A one-dimensional mixture of two Bose gases and two Fermi gases with contact repulsion

Spinless particles fill an infinite line, with ħ = 1, total density 1 and pair potentials λc δ(x − x′). We bound the ground-state energy per particle, E, at λ = 0.02, 0.1, 1 and 10.

Species | Density | Mass | c with A | c with B | c with C | c with D
A (boson) | 0.2 | 1 | 3 | 1 | 2 | 2
B (boson) | 0.4 | 1 | 1 | 2 | 2 | 1
C (fermion) | 0.2 | 1 | 2 | 2 | – | 2
D (fermion) | 0.2 | 1 | 2 | 1 | 2 | –

Bounds on E and e(γ) are rounded outwards (lower ones down, upper ones up). Gaps come from the printed numbers.

A Lieb–Liniger gas of density n, inverse mass μ and coupling g has the energy density μn³e(γ)/2, with γ = g/(μn). Here e rises from γ at weak coupling to π²/3, and is enclosed from its integral equation, at the unrounded γ. The lowest state of any symmetry is bosonic, so this is a lower bound for any set of species that share μ and g. Split H into such pieces, where the μ's of those that hold a species add to at most its 1/mass, and the g's of those that hold a pair to at most its λc. The pieces' energies add to a lower bound. Like fermions never meet, so their coupling counts as ∞.

λ | Piece | n | μ | g | γ | e(γ) ≥ | Energy
0.02 | ABCD | 1 | 0.045 | 0.02 | 0.444 | 0.3313 | 0.00745
0.02 | ACD | 0.6 | 0.023 | 0.02 | 1.45 | 0.8414 | 0.00209
0.02 | BC | 0.6 | 0.04 | 0.02 | 0.833 | 0.5547 | 0.00240
0.02 | A | 0.2 | 0.932 | 0.02 | 0.107 | 0.09312 | 0.00035
0.02 | C | 0.2 | 0.892 | ∞ | ∞ | 3.289 | 0.01174
0.02 | D | 0.2 | 0.932 | ∞ | ∞ | 3.289 | 0.01226
So E ≥ 0.0362.
0.1 | ABCD | 1 | 0.21 | 0.1 | 0.476 | 0.35127 | 0.03688
0.1 | ACD | 0.6 | 0.12 | 0.1 | 1.39 | 0.81610 | 0.01058
0.1 | BC | 0.6 | 0.2 | 0.1 | 0.833 | 0.55472 | 0.01198
0.1 | A | 0.2 | 0.67 | 0.1 | 0.746 | 0.50820 | 0.00136
0.1 | C | 0.2 | 0.47 | ∞ | ∞ | 3.2898 | 0.00618
0.1 | D | 0.2 | 0.67 | ∞ | ∞ | 3.2898 | 0.00882
So E ≥ 0.0758.
1 | ABCD | 1 | 0.57 | 1 | 1.75 | 0.96169 | 0.27408
1 | ACD | 0.6 | 0.24 | 1 | 6.94 | 2.0360 | 0.05277
1 | BC | 0.6 | 0.19 | 0.74 | 6.49 | 1.9822 | 0.04067
1 | A | 0.2 | 0.19 | 1 | 26.3 | 2.8441 | 0.00216
1 | B | 0.4 | 0.24 | 0.26 | 2.71 | 1.2725 | 0.00977
1 | D | 0.2 | 0.19 | ∞ | ∞ | 3.2898 | 0.00250
So E ≥ 0.381. Unused coupling: BC 0.26.
10 | ABCD | 1 | 1 | 10 | 10.0 | 2.310 | 1.1550
So E ≥ 1.155. Unused coupling: AA 20, AC 10, AD 10, BB 10, BC 10, CD 10.

From above, a group of species shares one Lieb–Liniger wavefunction, with μ averaged over its particles and g over its pairs. Groups that overlap are independent, and add the mean field λc n n′ for each two of their species. Separate domains divide the line; n is then the density inside one, and its energy is weighted by its share.

λ | Group | Domain (share) | n | μ | g | γ | e(γ) ≤ | Energy
0.02 | A | 1 (1) | 0.2 | 1 | 0.06 | 0.300 | 0.2361 | 0.00094
0.02 | B | 1 (1) | 0.4 | 1 | 0.04 | 0.100 | 0.08724 | 0.00279
0.02 | C | 1 (1) | 0.2 | 1 | ∞ | ∞ | 3.290 | 0.01316
0.02 | D | 1 (1) | 0.2 | 1 | ∞ | ∞ | 3.290 | 0.01316
Mean field adds 0.01120, so E ≤ 0.0413.
0.1 | A | 1 (1) | 0.2 | 1 | 0.3 | 1.50 | 0.8624 | 0.00345
0.1 | B | 1 (1) | 0.4 | 1 | 0.2 | 0.500 | 0.3660 | 0.01171
0.1 | C | 1 (1) | 0.2 | 1 | ∞ | ∞ | 3.290 | 0.01316
0.1 | D | 1 (1) | 0.2 | 1 | ∞ | ∞ | 3.290 | 0.01316
Mean field adds 0.05600, so E ≤ 0.0975.
1 | A | 1 (0.46) | 10/23 | 1 | 3 | 6.90 | 2.032 | 0.0384
1 | C | 1 (0.46) | 10/23 | 1 | ∞ | ∞ | 3.290 | 0.0622
1 | B | 2 (0.54) | 20/27 | 1 | 2 | 2.70 | 1.271 | 0.1395
1 | D | 2 (0.54) | 10/27 | 1 | ∞ | ∞ | 3.290 | 0.0451
Mean field adds 0.3221, so E ≤ 0.608.
10 | AB | 1 (0.57) | 20/19 | 1 | 50/3 | 15.8 | 2.603 | 0.8653
10 | CD | 2 (0.43) | 40/43 | 1 | ∞ | ∞ | 3.290 | 0.5694
So E ≤ 1.435.

Method | λ = 0.02 | λ = 0.1 | λ = 1 | λ = 10
E ≥, pieces of one species (0.03 s per λ) | 0.0300 | 0.0414 | 0.093 | 0.136
E ≥, pieces of up to two species (0.08 s) | 0.0331 | 0.0586 | 0.229 | 0.415
E ≥, pieces of up to three species (0.1 s) | 0.0358 | 0.0738 | 0.357 | 0.802
E ≥, pieces of up to four species (0.1 s) | 0.0362 | 0.0758 | 0.381 | 1.155
E ≤, all independent | 0.0413 | 0.0975 | 0.654 | 5.737
E ≤, one group | 1.6450 | 1.6450 | 1.645 | 1.645
E ≤, all apart | 0.1988 | 0.3314 | 0.852 | 1.485
E ≤, best grouping | 0.0413 | 0.0975 | 0.608 | 1.435
best gap/upper bound | 12% | 22% | 37% | 20%